Handy–Bessis bounds for the potential 10/r⁶ + 0.25r³ (two dimensions, ℓ = 0)

A particle in two dimensions has H = p² + V(r), with V = 10/r⁶ + 0.25r³ and ħ = 2m = 1. Its angular momentum is ℓ = 0. Bound the lowest level of this sector, E₀.

Bounds, including derived ones, are rounded outwards (lower ones down, upper ones up). Widths and widening factors come from the printed numbers.

The reduced radial function u obeys −u″ + Uu = Eu, with U = 10r⁻⁶ − 0.25r⁻² + 0.25r³, and vanishes at the origin faster than any power. The lowest state has no node, so μₜ = ∫rᵗu dr are the moments of a positive measure. For a test function h, (H − E)h = R with
  R = −h″ + (0.25r³ − 0.25r⁻² + 10r⁻⁶ − E)h.
At E = E₀, ∫Ru dr = 0. Taking h = rᵗ for any integer t gives
  0.25μₜ₊₃ − Eμₜ − 0.25(2t − 1)²μₜ₋₂ + 10μₜ₋₆ = 0
With μ₀ = 1, in terms of E, μ₁, μ₋₁, μ₂, μ₋₂, μ₃, μ₋₃, μ₄ and μ₋₄,
  μ₋₆ = 0.1E + 0.025μ₋₂ − 0.025μ₃
  μ₋₇ = 0.1Eμ₋₁ − 0.025μ₂ + 0.225μ₋₃
  μ₋₅ = 0.1Eμ₁ + 0.025μ₋₁ − 0.025μ₄
  μ₋₈ = −0.025μ₁ + 0.1Eμ₋₂ + 0.625μ₋₄

Their Hankel matrix must be positive, also when weighted by r. Where that fails, some h has R > 0, which the integral above forbids at E₀. At E = 3.2,
  h = r³ − 8r² + 19r − 9.58 − 5r⁻¹ + 4r⁻²
  h″ = 6r − 16 − 10r⁻³ + 24r⁻⁴
  R = 0.25r⁶ − 2r⁵ + 4.75r⁴ − 5.595r³ + 24.35r² − 66.05r + 48.656 + 11.25r⁻¹ − 10.405r⁻² + 21.25r⁻³ − 105r⁻⁴ + 190r⁻⁵ − 95.8r⁻⁶ − 50r⁻⁷ + 40r⁻⁸
R is positive for r > 0, with minimum 0.058 at r ≈ 1.77. As h > 0 too, the local energy E + R/h exceeds E, and E₀ > 3.2 (Barta).
At E = 4.8,
  h = r⁴ − 14r³ + 74r² − 182r + 210.42 − 108.6r⁻¹ + 16r⁻² + 3r⁻³
  h″ = 12r² − 84r + 148 − 217.2r⁻³ + 96r⁻⁴ + 36r⁻⁵
  R = 0.25r⁷ − 3.5r⁶ + 18.5r⁵ − 50.3r⁴ + 119.805r³ − 394.6r² + 965.1r − 1175.766 + 566.78r⁻¹ − 119.405r⁻² + 89.95r⁻³ + 640r⁻⁴ − 1856.75r⁻⁵ + 2104.2r⁻⁶ − 1086r⁻⁷ + 160r⁻⁸ + 30r⁻⁹
R is positive for r > 0, with minimum 0.035 at r ≈ 1.42. Here h changes sign at r ≈ 0.957 and 3.43. Kept only where h < 0, so that hR < 0, the test function is a trial state of energy below E, so E₀ < 4.8.
The table has the best bounds found as more moments are used, each with an exactly checked h. Diagonalization guides the search for E. The interval's width is relative to the first excitation energy in this sector, E₁ − E₀ ≈ 4.72.

moments | matrix size | E₀ | width | seconds
r⁻⁶ to r⁴ | 6 | ≥ 1.5 | — | 0.04
r⁻⁷ to r⁵ | 7 | ≥ 1.5 | — | 0.05
r⁻⁸ to r⁶ | 8 | ≥ 3.4 | — | 0.06
r⁻⁹ to r⁷ | 9 | [3.5, 4.7] | 0.25 | 0.07
r⁻¹¹ to r⁹ | 11 | [4.061, 4.22] | 0.034 | 0.09
r⁻¹³ to r¹¹ | 13 | [4.095, 4.108] | 0.0028 | 0.1
r⁻¹⁵ to r¹³ | 15 | [4.0990, 4.10071] | 3.6×10⁻⁴ | 0.2
r⁻¹⁷ to r¹⁵ | 17 | [4.100365, 4.10051] | 3.1×10⁻⁵ | 0.3
r⁻²¹ to r¹⁹ | 21 | [4.1004092, 4.10041102] | 3.9×10⁻⁷ | 0.6

With moments from r⁻¹¹ to r⁹: leaving out the matrix weighted by r widens the interval to [3.1, 4.43], by a factor of 8.4.

Let E* be the lowest level for ℓ = 1. With test functions h,
  R = −h″ + (0.25r³ + 0.75r⁻² + 10r⁻⁶ − E)h
  0.25μₜ₊₃ − Eμₜ − 0.25(2t + 1)(2t − 3)μₜ₋₂ + 10μₜ₋₆ = 0
  μ₋₆ = 0.1E − 0.075μ₋₂ − 0.025μ₃
  μ₋₇ = 0.1Eμ₋₁ − 0.025μ₂ + 0.125μ₋₃
  μ₋₅ = 0.1Eμ₁ − 0.075μ₋₁ − 0.025μ₄
At E = 3.5,
  h = r³ − 8r² + 19r − 9.55 − 5r⁻¹ + 4r⁻²
  h″ = 6r − 16 − 10r⁻³ + 24r⁻⁴
  R = 0.25r⁶ − 2r⁵ + 4.75r⁴ − 5.8875r³ + 26.75r² − 70.75r + 43.425 + 31.75r⁻¹ − 21.1625r⁻² + 16.25r⁻³ − 101r⁻⁴ + 190r⁻⁵ − 95.5r⁻⁶ − 50r⁻⁷ + 40r⁻⁸
R is positive for r > 0, with minimum 0.048 at r ≈ 1.82. Also h > 0, so E* > 3.5.
At E = 5.2,
  h = r⁴ − 14r³ + 74r² − 181r + 204.7 − 100r⁻¹ + 11r⁻² + 4r⁻³
  h″ = 12r² − 84r + 148 − 200r⁻³ + 66r⁻⁴ + 48r⁻⁵
  R = 0.25r⁷ − 3.5r⁶ + 18.5r⁵ − 50.45r⁴ + 123.975r³ − 421.05r² + 1017.45r − 1155.94 + 384.25r⁻¹ + 106.325r⁻² − 35.8r⁻³ + 682.25r⁻⁴ − 1855r⁻⁵ + 2047r⁻⁶ − 1000r⁻⁷ + 110r⁻⁸ + 40r⁻⁹
R is positive for r > 0, with minimum 0.085 at r ≈ 2.84. Here h changes sign at r ≈ 0.936 and 3.55, so E* < 5.2.
Moments from r⁻²¹ to r¹⁹ put E* in [4.4072546, 4.40725679], and E* − E₀ in [0.30684358, 0.30684759].